TM gap above band 4 of a square photonic crystal of round rods, with plane group p4

Light in the plane of an infinite crystal obeys −∇²E = (2πν)² εE, for the field perpendicular to the plane, where ν is 1 over the vacuum wavelength. The cell is spanned by perpendicular vectors of length 1. With centres in fractional coordinates, ε = 12 in discs of radius 0.06 centred at (0.1, 0.35), (0.35, 0.9), (0.65, 0.1) and (0.9, 0.65); and ε = 2 elsewhere. Bound max ν₄(k) and min ν₅(k) over the Brillouin zone.

Bounds, including that on |k|, are rounded outwards (lower ones down, upper ones up). So are the percentages that bound gap/midgap, which come from the printed bounds on ν.

Wave vectors are listed in the reciprocal basis, so exp(2πi G·r) is periodic for integers G = (h, j), and |G|² = h² + j². The discs fill f = 4×π×0.06² ≈ 0.04524 of the cell. So ε has mean 2.452 and Fourier coefficients 10 × f F S, where F = 2J₁(x)/x at x = 2π|G| × radius, and S is the mean of exp(−2πi G·r) over the centres. These are the first few, with each entry calculated from unrounded values:

G | G² | x | F | S | coefficient
(1, 0) | 1 | 0.38 | 0.982 | 0.111 | 0.049
(1, 1) | 2 | 0.53 | 0.965 | −0.476 | −0.208
(2, 0) | 4 | 0.75 | 0.931 | 0 | 0
(2, 1) | 5 | 0.84 | 0.914 | −0.880 | −0.364
(1, 2) | 5 | 0.84 | 0.914 | 0.448 | 0.185
(2, 2) | 8 | 1.07 | 0.864 | −0.095 | −0.037
(3, 0) | 9 | 1.13 | 0.848 | 0.321 | 0.123

Write [g] for a function's matrix in the kept plane waves. Ritz's method, with [ε], gives upper bounds. By Cauchy–Schwarz, multiplication by a positive g is at least the operator that is [1/g]⁻¹ on those waves and 0 on the rest. Apply that to g = c − ε, with a constant c > 12. The omitted waves then decouple and see ε = c. So replacing [ε] by c − [1/g]⁻¹ gives lower bounds, so long as each omitted wave has |k + G|² ≥ cν².

Symmetry and time reversal leave 1/4 of the zone, a triangle with corners Γ = (0, 0), M = (1/2, 1/2) and M′ = (1/2, −1/2). There |k| ≤ 0.7072, so c = (least omitted |G| − 0.7072)²/0.85², rounded down, serves up to ν = 0.85. Where a coarse search puts the edges:

waves | next G² | c | ν₄ at X = (1/2, 0) | ν₅ at Γ | time
13 | 5 | 3.23 | ≤ 0.669, no lower bound | ≤ 0.701, no lower bound | 3 ms
45 | 16 | 15 | [0.554, 0.651] | [0.686, 0.700] | 7 ms
137 | 45 | 49.8 | [0.6336, 0.6413] | [0.69812, 0.69900] | 30 ms
349 | 113 | 136 | [0.6386, 0.6401] | [0.69870, 0.69885] | 0.3 s

With 349 waves, the symmetry points and corners have:

k | vacuum ν² | ν₄ | ν₅
Γ | 0, 1 (×4) | [0.603, 0.605] | [0.698, 0.699]
X = (1/2, 0) | 1/4 (×2), 5/4 (×4) | [0.638, 0.641] | [0.727, 0.729]
M | 1/2 (×4), 5/2 (×8) | [0.476, 0.477] | [0.791, 0.794]

The quadratic form is convex in k. So on a triangle, the top Ritz value in the centre's four lowest states is greatest at a corner, and bounds ν₄ from above. Five triangles give ν₄ ≤ 0.6870:

corners | its ν there
Γ, (1/4, 1/4), (1/2, 0) | 0.6466, 0.6743, 0.6647
Γ, (1/2, 0), (1/4, −1/4) | 0.6496, 0.6716, 0.6697
(1/4, −1/4), (1/2, 0), M′ | 0.6396, 0.6870, 0.4893
(1/4, 1/4), (1/2, 1/4), (1/2, 0) | 0.6356, 0.5751, 0.6733
(1/4, 1/4), M, (1/2, 1/4) | 0.6473, 0.4804, 0.5698

For ν₅, take the lower-bound form, replace it by its tangent in k at the centre, and add a large penalty, of rank four, on its own four lowest states there. The least eigenvalue is then at most ν₅², and concave in k, so it's least at a corner. Five triangles give ν₅ ≥ 0.6494:

corners | its ν there
Γ, (1/4, 0), (1/4, −1/4) | 0.6643, 0.7286, 0.7247
Γ, (1/4, 1/4), (1/2, 0) | 0.6494, 0.7188, 0.7042
(1/4, −1/4), (1/2, 0), M′ | 0.7458, 0.6775, 0.7753
(1/4, 0), (1/2, 0), (1/4, −1/4) | 0.7311, 0.6995, 0.7409
(1/4, 1/4), M, (1/2, 0) | 0.7460, 0.7749, 0.6801

Now bisect the worst cell repeatedly, each half keeping its parent's bound if that is better.

triangles | max ν₄ ≤ | min ν₅ ≥ | gap/midgap ≥ | time
1 + 1 | 0.8347 | 0.4590 | not proved | 0.1 s
5 + 5 | 0.6870 | 0.6494 | not proved | 0.6 s
20 + 20 | 0.6561 | 0.6966 | 5.9% | 2.3 s
80 + 80 | 0.6476 | 0.6987 | 7.5% | 9.8 s
240 + 80 | 0.6472 | 0.6987 | 7.6% | 14 s

So 0.6472 < ν < 0.6987 has no TM mode. Conversely ν₄ ≥ 0.6455 at (7/32, 5/32) and ν₅ ≤ 0.69885 at Γ, which encloses both edges and limits the ratio to 8.0%. Before rounding, the cutoff's uncertainty in those two levels makes up 96% of the enclosures' combined width. Those two Ritz states hold 56% and 3.6% of their electric energy where ε = 12.

TE modes fill this gap: band 4 runs from below 0.492 at M to above 0.742 at X = (1/2, 0).

With 145 waves and other sizes:

radius | max ν₄ | min ν₅
0.045 | [0.698, 0.717] | [0.702, 0.704]
0.055 | [0.656, 0.672] | [0.699, 0.701]
0.065 | [0.617, 0.629] | [0.695, 0.697]
0.075 | [0.581, 0.591] | [0.689, 0.692]

Raising ε anywhere lowers every frequency, so 0.672 < ν < 0.695 stays free of TM modes even if each radius errs independently by up to 0.005.